Bounding an observable with 2-RDM conditions: 7 electrons in 7 orbitals of VH(NO) with its V–H bond stretched to 2.60 Å

VH(NO), bent to 120°, with its V–H bond stretched from 1.68 to 2.60 Å. It lies in the xy plane. Bond lengths in Å: V–N 1.71; N–O 1.17. We keep 7 electrons in 7 localized ROHF/def2-SVP orbitals of the sextet, and freeze the other 32. Filled in the mean field: 1 = σ(V–H). Half filled: 2 = dyz(V) − pz(N) + pz(O), 3 = π*(N–O), 4 = d(V), 5 = d′(V), 6 = dxz(V). Empty: 7 = σ*(V–H).

H = Σ h_pq E_pq + ½ Σ (pq|rs)(E_pq E_rs − δ_qr E_ps), where E_pq = a_p†a_q + b_p†b_q, and a and b annihilate up and down electrons. Our bounds are for this finite model, defined by these rounded integrals, with h_pq = h_qp, (pq|rs) = (qp|rs) = (rs|pq) and all others zero. Repulsion integrals under 3 were replaced by their mean field. All energies are in millihartree.
h11 = −1725, h22 = −1984, h33 = −1965, h44 = −2689, h55 = −2787, h66 = −2794, h77 = −1758, h13 = −30, h14 = −21, h15 = 33, h17 = −97, h26 = −1, h34 = 34, h35 = −16, h37 = −69, h45 = −1, h47 = 222, h57 = −4
(11|11) = 429, (11|22) = 149, (11|33) = 148, (11|44) = 233, (11|55) = 235, (11|66) = 238, (11|77) = 281, (22|22) = 489, (22|33) = 454, (22|44) = 287, (22|55) = 279, (22|66) = 279, (22|77) = 224, (33|33) = 490, (33|44) = 282, (33|55) = 275, (33|66) = 275, (33|77) = 226, (44|44) = 641, (44|55) = 626, (44|66) = 629, (44|77) = 329, (55|55) = 726, (55|66) = 694, (55|77) = 334, (66|66) = 730, (66|77) = 335, (77|77) = 276
(14|14) = 4, (17|17) = 70, (23|23) = 17, (24|24) = 5, (25|25) = 3, (26|26) = 3, (27|27) = 4, (34|34) = 5, (35|35) = 3, (36|36) = 3, (37|37) = 16, (45|45) = 32, (46|46) = 31, (47|47) = 29, (56|56) = 17, (57|57) = 8, (67|67) = 8
(11|13) = −5, (11|14) = −20, (11|17) = −94, (11|34) = −3, (11|37) = 8, (11|47) = −8, (22|13) = 3, (22|14) = 8, (22|15) = −3, (22|17) = 21, (22|34) = −8, (22|35) = 6, (22|37) = −34, (22|47) = −17, (33|13) = 3, (33|14) = 8, (33|15) = −4, (33|17) = 21, (33|34) = −8, (33|35) = 6, (33|37) = −38, (33|45) = −3, (33|47) = −16, (44|13) = 9, (44|14) = 7, (44|15) = −7, (44|17) = 48, (44|35) = −5, (44|37) = 29, (44|47) = −93, (44|57) = 4, (55|13) = 9, (55|14) = 8, (55|15) = −10, (55|17) = 51, (55|35) = −8, (55|37) = 33, (55|47) = −85, (66|13) = 10, (66|14) = 8, (66|15) = −10, (66|17) = 51, (66|35) = −9, (66|37) = 33, (66|45) = 5, (66|47) = −87, (77|14) = −5, (77|17) = −19, (77|35) = −3, (77|37) = 9, (77|47) = −26
(13|17) = 4, (14|17) = 9, (15|57) = 3, (16|67) = 3, (17|47) = −12, (23|46) = −3, (35|37) = −3, (36|67) = 3, (37|47) = −4, (45|57) = −4, (46|67) = −3

We want two-sided bounds on A = E74, the one-electron density matrix element between d(V) and σ*(V–H), in the lowest sextet. Which conditions matter for it? The variational 2-RDM (two-electron reduced density matrix) lower bound, or bootstrap, is a semidefinite program. Its unknowns are the one- and two-body moments (expectation values), and it minimizes ⟨H⟩ under conditions that the true state meets. The moments that it finds, the minimizer, need not be those of any state. They can be taken real, and averaged over spin rotations and the changes of orbitals' signs that leave H unchanged. For an open shell, averaging over rotations makes the program smaller but the bound weaker. We start with the sum rules ⟨N⟩ = 7, ⟨E_pq N⟩ = 7⟨E_pq⟩ and ⟨S²⟩ = 35/4, and with ⟨O†O⟩ ≥ 0 for every O that removes two electrons (the P condition), adds two (Q) or moves one (G). To bound A, we minimize ⟨A⟩ or ⟨−A⟩ instead, with the ceiling ⟨H⟩ ≤ −9286.97, which is just above the energy of CI in the configurations 2111110, 0111112, 1111111, 0112111, 1110112 and 1112110. We build several such CI states with the help of the exact eigenvector, and pick one with a small error. At each step we try further conditions, going on to larger ones, up to a limit, if none gains much. We shortlist them by their results, and from that list keep the cheapest that narrows the range at least half as much as the best. Tables also give the gain in the energy bound.

For orbital 1, say, α1 = a1†a1, β1 = b1†b1, α1′ = 1 − α1, n1 = E11, m1 = 2 − n1, q1 = n1 − 1, S1 is its spin, and s1 and d1 project on single and double occupation. A configuration lists the number of electrons in each orbital. We compare with a trial state, here the lowest sextet eigenvector, at −9287.160. Its main configurations, with their weights rounded down, are 2111110 97.6%, 0111112 1.6%, 1111111 0.52%, 0112111 0.10%, 1110112 0.05%, 1112110 0.02%. Numbers are computed in floating point unless they are called proved. Proved bounds are rounded outwards. Unproved energies and gains can be off by 1 in their last digit, as we round them so that they add up. Working uses the printed numbers, an expectation value given without working uses the unrounded moments, and a 0 may be a small number rounded.

The trial state has ⟨A⟩ = 0.0091. Adding λA to H, made Hermitian, would change its energy by λ⟨A⟩ − ½χλ² to second order, with χ = 1.74 per hartree. So actual states with a small extra energy g can shift ⟨A⟩ by about √(2χg). P, Q and G bound the energy by −9288.800, which is g = 1.830 below the ceiling, and that suggests a range of ±0.0798. Diagonalizing H + λA for all λ shows that actual sextet states within that g shift it by −0.0793 and +0.0799 at most.

Step 1. The range is −0.0658 to 0.0967, a width of 0.1625. We always look at the end that is further from the trial state's value. Here that is the upper end, the minimizer of ⟨−A⟩. We show a few of the moments, rounded, in units of 10⁻⁴. We mostly pick ones that differ a lot from the trial state's, or that A or a test below depends on.
moment | meaning | trial state | minimizer
d7 | σ*(V–H) doubly occupied | 168 | 250
m1n7 | holes in σ(V–H) times electrons in σ*(V–H) | 737 | 1031
S1·S2 | spin correlation of σ(V–H) and orbital 2 | −5 | 129
S2·S7 | spin correlation of orbital 2 and σ*(V–H) | 15 | 154
E74 | an electron from d(V) to σ*(V–H) | 91 | 967
E74m4 | an electron from d(V) to σ*(V–H), times holes in d(V) | 48 | 790
E54E75 | electrons from d(V) to d′(V) and from d′(V) to σ*(V–H) | −46 | −971
Against the trial state, the minimizer changes the terms of H that move no electrons by +10.10. Among the others, it saves most on moving an electron from d(V) to σ*(V–H) (−2.95), then an electron from σ(V–H) to σ*(V–H) (−1.88), then an electron from π*(N–O) to σ*(V–H) (−1.68).

In the first two steps we search separately for broken equations ⟨[H, E_pq]⟩ = 0, and may reserve a numbered test for one of them, even if other kinds of test promise more. To find the other numbered tests, we scan thousands of simple inequalities at the minimizer, and pick a few that it breaks, favouring short ones with a large estimated gain.

(1) An eigenstate's energy doesn't change to first order when σ*(V–H) is rotated into d(V), so ⟨[H, E47]⟩ = 0. We write out the commutator's largest terms, with the moments as plain numbers, and add the others last.
⟨[H, E47]⟩ = ⟨97.5 − 93 s4 − 254 E74m4 + 67 E71E74 − 38 n7 + 9 E71² + 24 E54E75 + …⟩ = 97.5 − 93(0.9816) − 254(0.079) + 67(0.0623) − 38(0.066) + 9(−0.2741) + 24(−0.0971) + (−3.85) ≈ −20.84, which is impossible.

(2) X = α1′ + α2 − α7 takes integer values, so X(X − 1) ≥ 0.
⟨½X(X − 1)⟩ = ⟨α7 + α1′α2 − α1′α7 − α2α7⟩ = 330 + 107 − 268 − 219 = −50, which is impossible. The trial state gives 8.5.

(3) The spin of orbital 2 can couple to σ*(V–H) only while that holds one electron, and S2·S7 is −¾ in a singlet and ¼ in a triplet. So S2·S7 ≤ ¼ s7.
⟨¼ s7 − S2·S7⟩ = ¼(160) − 154 = −114, which is impossible. The trial state gives 2.

Erdahl's T1 condition is ⟨O†O + OO†⟩ ≥ 0 for any sum O of products of three annihilators. The three-body terms cancel. T2 is like T1, but for products of a creator followed by two annihilators. Braces limit O to some orbitals. Three sets in braces give the orbitals for each of O's three factors. Doublet or quartet limits O to that spin. The Brillouin conditions are ⟨[H, E_pq]⟩ = 0, which holds in any eigenstate.
A condition's cost is its number of Lagrange multipliers: one for an equation or inequality, and r(r + 1)/2 for each spin block with r rows, which makes 3724 for P, Q and G.
To search for good orbitals for a type of condition, we estimate the gains of many choices for the end that we look at, solve with up to three of the most promising, and list the best for that end. Other candidates may just take the orbitals of a numbered test. In all we solve with 12 conditions, and list 9.
condition | cost | energy gain | least ⟨A⟩ | greatest ⟨A⟩ | width
(2) alone | 1 | 0.100 | −0.0640 | 0.0948 | 0.1588
(3) alone | 1 | 0.127 | −0.0629 | 0.0941 | 0.1570
(1) alone | 1 | 0.000 | −0.0200 | 0.0571 | 0.0771
Brillouin conditions | 21 | 0.000 | −0.0170 | 0.0544 | 0.0714
quartet T2 on {1,4,7} | 45 | 0.000 | −0.0658 | 0.0950 | 0.1608
(2) for every choice of orbitals | 105 | 0.174 | −0.0629 | 0.0939 | 0.1568
quartet T2 on {1,4,7}†{1,4,7}{3,4,7} | 171 | 0.081 | −0.0643 | 0.0932 | 0.1575
T2 on {2,3,5,6}†{7}{1,4} | 172 | 0.480 | −0.0577 | 0.0796 | 0.1373
T1 on {7}{1,4}{1,2,3,4,5,6} | 255 | 0.796 | −0.0504 | 0.0710 | 0.1214
The Brillouin conditions close 0% of the energy gap, but 56% of the range. We keep (1) alone.

Step 2. We look at the upper end, the minimizer of ⟨−A⟩.
moment | meaning | trial state | minimizer
d7 | σ*(V–H) doubly occupied | 168 | 282
S1·S2 | spin correlation of σ(V–H) and orbital 2 | −5 | 166
S2·S7 | spin correlation of orbital 2 and σ*(V–H) | 15 | 150
S4·S7 | spin correlation of d(V) and σ*(V–H) | 12 | −211
E74 | an electron from d(V) to σ*(V–H) | 91 | 571

(4) While orbital 2 holds one electron, the other orbitals have spin 2 or 3, to make 5/2 in all. Then S2·S = ½(S² + S2² − (S − S2)²) is 7/4 or −5/4. So S2·S ≤ (7/4) s2.
⟨S2·S⟩ = ⟨¾ s2 + S1·S2 + S2·S3 + S2·S4 + S2·S5 + S2·S6 + S2·S7⟩ = ¾(9984) + 166 + 2475 + 2441 + 2455 + 2498 + 150 = 17673
⟨(7/4) s2 − S2·S⟩ = (7/4)(9984) − 17673 = −201, which is impossible. The trial state gives 0.

(5) W = S4·S7 − 2 S2·S7 vanishes unless σ*(V–H) has an unpaired electron. If only orbital 4 has one too, W ≥ −¾, and if only 2 has, W ≥ −½. If both have, W is −¼ in the quartet and ¼ ± ½√7 in the doublets. So, rounding down, W ≥ −(9/8) s7.
⟨(9/8) s7 + S4·S7 − 2 S2·S7⟩ = (9/8)(126) + (−211) − 2(150) ≈ −369, which is impossible. The trial state gives 58.

We can ask that a few orbitals have a positive reduced density matrix, with only the electron numbers and spins that the other orbitals can complete. Its higher moments are new unknowns, shared with any other condition on those orbitals. A triangle inequality says that the probabilities of an occupation pattern on three spin orbitals and of its opposite have a nonnegative sum.
We solve with 14 conditions, and list 8.
condition | cost | energy gain | least ⟨A⟩ | greatest ⟨A⟩ | width
(5) alone | 1 | 0.083 | −0.0188 | 0.0542 | 0.0730
(4) for every choice of orbitals | 7 | 0.251 | −0.0173 | 0.0530 | 0.0703
Brillouin conditions | 21 | 0.000 | −0.0170 | 0.0544 | 0.0714
density matrix of {2,4,7} | 49 | 0.177 | −0.0175 | 0.0505 | 0.0680
quartet T2 on {1,3,4,7} | 300 | 0.085 | −0.0187 | 0.0499 | 0.0686
T2 on {1,4,7} | 423 | 0.183 | −0.0175 | 0.0488 | 0.0663
T2 on {2,3,5,6}†{4,7}{1,4,7} | 606 | 0.728 | −0.0141 | 0.0382 | 0.0523
all triangle inequalities | 728 | 0.339 | −0.0165 | 0.0524 | 0.0689
The Brillouin conditions close 0% of the energy gap, and 7% of the range. We keep T2 on {2,3,5,6}†{4,7}{1,4,7}.

Step 3. We look at the upper end, the minimizer of ⟨−A⟩.
moment | meaning | trial state | minimizer
d7 | σ*(V–H) doubly occupied | 168 | 244
m1 | holes in σ(V–H) | 411 | 617
S1·S4 | spin correlation of σ(V–H) and d(V) | −8 | 62
E74 | an electron from d(V) to σ*(V–H) | 91 | 382
E64² | a pair from d(V) to dxz(V) | 0 | −21

(6) The spin of d′(V) can couple to σ*(V–H) only while that holds one electron. So S5·S7 ≤ ¼ s7.
⟨¼ s7 − S5·S7⟩ = ¼(77) − 38 = −18.75, which is impossible. The trial state gives 0.2.

(7) An orbital that is empty or doubly occupied acts as a spin ½ (Anderson's pseudospin), which adding a pair flips. W = ¼[(n4 − 1)(n6 − 1) − (E46² + E64²)] is a product of the pseudospins of d(V) and dxz(V). It is ¼ or −¾ if neither is singly occupied, and otherwise 0. So W ≤ ¼(1 − s6).
⟨¼(1 − s6) − W⟩ = ⟨¼ − ¼ s6 − ¼ q4q6 + ½ E64²⟩ = 2500 − ¼(9989) − ¼(5) + ½(−21) = −9, which is impossible. The trial state gives 0.

We solve with 14 conditions, and list 9.
condition | cost | energy gain | least ⟨A⟩ | greatest ⟨A⟩ | width
(7) alone | 1 | 0.003 | −0.0141 | 0.0380 | 0.0521
density matrix of {5,7} | 13 | 0.013 | −0.0140 | 0.0377 | 0.0517
Brillouin conditions | 21 | 0.012 | −0.0118 | 0.0367 | 0.0485
(6) for every choice of orbitals | 42 | 0.090 | −0.0125 | 0.0374 | 0.0499
(7) for every choice of orbitals | 42 | 0.003 | −0.0139 | 0.0379 | 0.0518
T2 on {1,4,6,7}†{3}{3,5,7} | 246 | 0.201 | −0.0120 | 0.0353 | 0.0473
quartet T1 | 630 | 0.000 | −0.0141 | 0.0382 | 0.0523
T1 on {1,3,7}{1,3,4,5}{3,4,5,7} | 796 | 0.630 | −0.0055 | 0.0263 | 0.0318
T1 on {1,3,4,5,7} | 875 | 0.634 | −0.0054 | 0.0261 | 0.0315
We keep T1 on {1,3,7}{1,3,4,5}{3,4,5,7}.

Step 4. We look at the upper end, the minimizer of ⟨−A⟩.
moment | meaning | trial state | minimizer
m1 | holes in σ(V–H) | 411 | 487
s4 | d(V) singly occupied | 9981 | 9941
E74 | an electron from d(V) to σ*(V–H) | 91 | 263
E42² | a pair from orbital 2 to d(V) | 0 | −11
E73q2 | an electron from π*(N–O) to σ*(V–H), times excess electrons in orbital 2 | 0 | 23

(8) This tests the amplitude for moving an electron from π*(N–O) to σ*(V–H) with the T1 operators u = a2b2a3, v = a2b2a4 and w = a2b2a7, writing (u,v) for ⟨u†v + vu†⟩.
(u,u) = ⟨α2β2α3 + α2′β2′α3′⟩ = ⟨1 − α2 − β2 − α3 + α2β2 + α2α3 + β2α3⟩ = 10000 − 5001 − 5001 − 5002 + 5 + 3334 + 1669 = 4
(v,v) = ⟨α2β2α4 + α2′β2′α4′⟩ = ⟨1 − α2 − β2 − α4 + α2β2 + α2α4 + β2α4⟩ = 10000 − 5001 − 5001 − 5008 + 5 + 3331 + 1677 = 3
(w,w) = ⟨α2β2α7 + α2′β2′α7′⟩ = ⟨1 − α2 − β2 − α7 + α2β2 + α2α7 + β2α7⟩ = 10000 − 5001 − 5001 − 235 + 5 + 124 + 112 = 4
(u,v) = ⟨−a4†a3 + a4†a3α2 + a4†a3β2⟩ = −5 + 3 + 4 = 2
(u,w) = ⟨−a7†a3 + a7†a3α2 + a7†a3β2⟩ = −30 + 22 + 19 = 11
(v,w) = ⟨−a7†a4 + a7†a4α2 + a7†a4β2⟩ = −131 + 70 + 53 = −8
For O = u − v − w, (O,O) = 4 + 3 + 4 − 2(2) − 2(11) + 2(−8) = −31, which is impossible. The trial state gives 0.

(9) W = ¼[(n2 − 1)(n4 − 1) − (E24² + E42²)] is a product of the pseudospins of orbital 2 and d(V). It is ¼ or −¾ if neither is singly occupied, and otherwise 0. So W ≤ ¼(1 − s2).
⟨¼(1 − s2) − W⟩ = ⟨¼ − ¼ s2 − ¼ q2q4 + ½ E42²⟩ = 2500 − ¼(9992) − ¼(−3) + ½(−11) = −2.75, which is impossible. The trial state gives 0.

T2′ extends T2 by letting each of its two squares add its own single annihilators, on any of the same orbitals, to O.
We solve with 30 conditions, and list 10. From a long list like this one we also drop some at random, but never the best of all for that end.
condition | cost | energy gain | least ⟨A⟩ | greatest ⟨A⟩ | width
(9) alone | 1 | 0.001 | −0.0055 | 0.0262 | 0.0317
(8) with any coefficients | 6 | 0.050 | −0.0045 | 0.0255 | 0.0300
Brillouin conditions | 21 | 0.001 | −0.0044 | 0.0258 | 0.0302
density matrix of {2,3,4,7} | 141 | 0.138 | −0.0029 | 0.0237 | 0.0266
T1 on {1,2,3,4,6,7} | 2695 | 0.167 | −0.0022 | 0.0230 | 0.0252
T2′ on {3,4,6,7} | 2928 | 0.059 | −0.0044 | 0.0251 | 0.0295
T2′ on {1,4,6,7}†{2,3,6}{2,4,6,7} | 4944 | 0.092 | −0.0040 | 0.0243 | 0.0283
all of T1 | 6958 | 0.183 | −0.0018 | 0.0226 | 0.0244
T2 on {2,3,4,6,7} | 9150 | 0.115 | −0.0034 | 0.0240 | 0.0274
T2′ on {1,2,3,4,6,7}†{3,4,7}{1,2,3,4} | 10263 | 0.165 | −0.0025 | 0.0226 | 0.0251
We keep the density matrix of {2,3,4,7}.

For comparison, we add whole conditions to P, Q and G in place of ours.
condition | cost | energy gap | width | width with the Brillouin conditions too
all of T1 | 6958 | 0.100 | 0.0639 | 0.0230
all of T2′ | 74781 | 0.004 | 0.0520 | 0.0179

For the member of the multiplet with Sz = S, which S₊ annihilates, instead of the average over rotations, P, Q and G alone would cost 10675 and leave an energy gap of 0.000.

For the conditions that we kept, the Lagrange multipliers write A and −A as constants plus terms with nonnegative expectation values (sum-of-squares certificates, too long to print). Rounding them and the trial state, checking in exact arithmetic and rounding the result outwards proves −0.0030 ≤ ⟨A⟩ ≤ 0.0238.